Squares of differential operators for a quartic dispersion

(a) On the line, with p = −i d/dx, let H = p⁴ + 6px²p − (1/2)p² + (1/2)x⁴ + 2x². Enclose E₀, the infimum of ⟨H⟩.
(b) As in (a), with H = p⁴ + 6px²p − p² + (1/2)x⁴ + 2x².
(c) As in (a), with H = p⁴ + 6px²p − 2p² + (1/2)x⁴ + 2x².

Bounds are rounded outwards (lower ones down, upper ones up). Gaps and percentages come from the rounded numbers as printed.

(a) H is real, so take ψ real. Products are reduced by parts: ∫fψψ′ = −½∫f′ψ², ∫fψ′ψ″ = −½∫f′ψ′² and ∫fψψ″ = ∫(½f″ψ² − fψ′²).

The squares
  ‖ψ″ − (7/10)x²ψ + ψ‖² = ⟨p⁴ + (7/5)px²p − 2p² + (49/100)x⁴ − (7/5)x² − 2/5⟩
  (1/100)‖x²ψ‖² = ⟨(1/100)x⁴⟩
  (23/5)‖xψ′‖² = ⟨(23/5)px²p⟩
  (3/2)‖ψ′ + (22/15)xψ‖² = ⟨(3/2)p² + (242/75)x² − 11/5⟩
  (13/75)‖xψ‖² = ⟨(13/75)x²⟩
add up to ⟨H − 13/5⟩, so E₀ ≥ 13/5 = 2.6.

Mixing xψ′ into the squares does better:
  ‖ψ″ + (7/10)x²ψ + (27/10)xψ′ + (31/20)ψ‖² = ⟨p⁴ + (589/100)px²p − (29/5)p² + (49/100)x⁴ − (7/2)x² − 153/400⟩
  (1/100)‖x²ψ + xψ′ − (7/2)ψ‖² = ⟨(1/100)px²p + (1/100)x⁴ − (1/10)x² + 63/400⟩
  (1/10)‖xψ′ + (1/2)ψ‖² = ⟨(1/10)px²p − 1/40⟩
  (53/10)‖ψ′ + (54/53)xψ‖² = ⟨(53/10)p² + (1458/265)x² − 27/5⟩
  (26/265)‖xψ‖² = ⟨(26/265)x²⟩
These add up to ⟨H − 113/20⟩, so E₀ ≥ 113/20 = 5.65.

The state e^(−x²/2) has ⟨p⁴⟩ = 3/4, ⟨px²p⟩ = 3/4, ⟨p²⟩ = 1/2, ⟨x⁴⟩ = 3/4 and ⟨x²⟩ = 1/2, so E₀ ≤ 3/4 + 9/2 − 1/4 + 3/8 + 1 = 51/8 < 6.38.

So 5.65 ≤ E₀ ≤ 6.38, a gap of 23% of the height above the least value of H's Weyl symbol (3.14). Numerically (uncertified) E₀ ≈ 6.076. On the same scale the lower bounds 2.60 and 5.65 miss it by 111% and 14%, and the upper by 9.7%.

(b) The squares
  ‖ψ″ − (7/10)x²ψ + (16/15)ψ‖² = ⟨p⁴ + (7/5)px²p − (32/15)p² + (49/100)x⁴ − (112/75)x² − 59/225⟩
  (1/100)‖x²ψ − 2ψ‖² = ⟨(1/100)x⁴ − (1/25)x² + 1/25⟩
  (23/5)‖xψ′‖² = ⟨(23/5)px²p⟩
  (17/15)‖ψ′ + (30/17)xψ‖² = ⟨(17/15)p² + (60/17)x² − 2⟩
  (1/255)‖xψ‖² = ⟨(1/255)x²⟩
add up to ⟨H − 20/9⟩, so E₀ ≥ 20/9 > 2.22.

Mixing xψ′ into the squares does better:
  ‖ψ″ + (3/5)x²ψ + (13/5)xψ′ + (8/5)ψ‖² = ⟨p⁴ + (139/25)px²p − (29/5)p² + (9/25)x⁴ − (69/25)x² − 2/5⟩
  (7/50)‖x²ψ + (12/7)xψ′ + (2/7)ψ‖² = ⟨(72/175)px²p + (7/50)x⁴ − (16/25)x² − 2/35⟩
  (1/35)‖xψ′ − ψ‖² = ⟨(1/35)px²p + 2/35⟩
  (24/5)‖ψ′ + (25/24)xψ‖² = ⟨(24/5)p² + (125/24)x² − 5⟩
  (23/120)‖xψ‖² = ⟨(23/120)x²⟩
These add up to ⟨H − 27/5⟩, so E₀ ≥ 27/5 = 5.4.

The state e^(−x²/2) has ⟨p⁴⟩ = 3/4, ⟨px²p⟩ = 3/4, ⟨p²⟩ = 1/2, ⟨x⁴⟩ = 3/4 and ⟨x²⟩ = 1/2, so E₀ ≤ 3/4 + 9/2 − 1/2 + 3/8 + 1 = 49/8 < 6.13.

So 5.40 ≤ E₀ ≤ 6.13, a gap of 24% of the height above the least value of H's Weyl symbol (3.05). Numerically (uncertified) E₀ ≈ 5.801. On the same scale the lower bounds 2.22 and 5.40 miss it by 117% and 13%, and the upper by 11%.

(c) The squares
  ‖ψ″ − (11/16)x²ψ + (11/8)ψ‖² = ⟨p⁴ + (11/8)px²p − (11/4)p² + (121/256)x⁴ − (121/64)x² + 33/64⟩
  (7/256)‖x²ψ + (2/7)ψ‖² = ⟨(7/256)x⁴ + (1/64)x² + 1/448⟩
  (37/8)‖xψ′‖² = ⟨(37/8)px²p⟩
  (3/4)‖ψ′ + (9/4)xψ‖² = ⟨(3/4)p² + (243/64)x² − 27/16⟩
  (5/64)‖xψ‖² = ⟨(5/64)x²⟩
add up to ⟨H − 131/112⟩, so E₀ ≥ 131/112 > 1.16.

Mixing xψ′ into the squares does better:
  ‖ψ″ + (7/10)x²ψ + (27/10)xψ′ + (8/5)ψ‖² = ⟨p⁴ + (589/100)px²p − (59/10)p² + (49/100)x⁴ − (343/100)x² − 9/25⟩
  (1/100)‖x²ψ + xψ′ − 2ψ‖² = ⟨(1/100)px²p + (1/100)x⁴ − (7/100)x² + 3/50⟩
  (1/10)‖xψ′ + ψ‖² = ⟨(1/10)px²p⟩
  (39/10)‖ψ′ + (46/39)xψ‖² = ⟨(39/10)p² + (1058/195)x² − 23/5⟩
  (29/390)‖xψ‖² = ⟨(29/390)x²⟩
These add up to ⟨H − 49/10⟩, so E₀ ≥ 49/10 = 4.9.

The state e^(−3x²/4) has ⟨p⁴⟩ = 27/16, ⟨px²p⟩ = 3/4, ⟨p²⟩ = 3/4, ⟨x⁴⟩ = 1/3 and ⟨x²⟩ = 1/3, so E₀ ≤ 27/16 + 9/2 − 3/2 + 1/6 + 2/3 = 265/48 < 5.53.

So 4.90 ≤ E₀ ≤ 5.53, a gap of 20% of the height above the least value of H's Weyl symbol (3.21). Numerically (uncertified) E₀ ≈ 5.212. On the same scale the lower bounds 1.16 and 4.90 miss it by 126% and 9.7%, and the upper by 9.9%.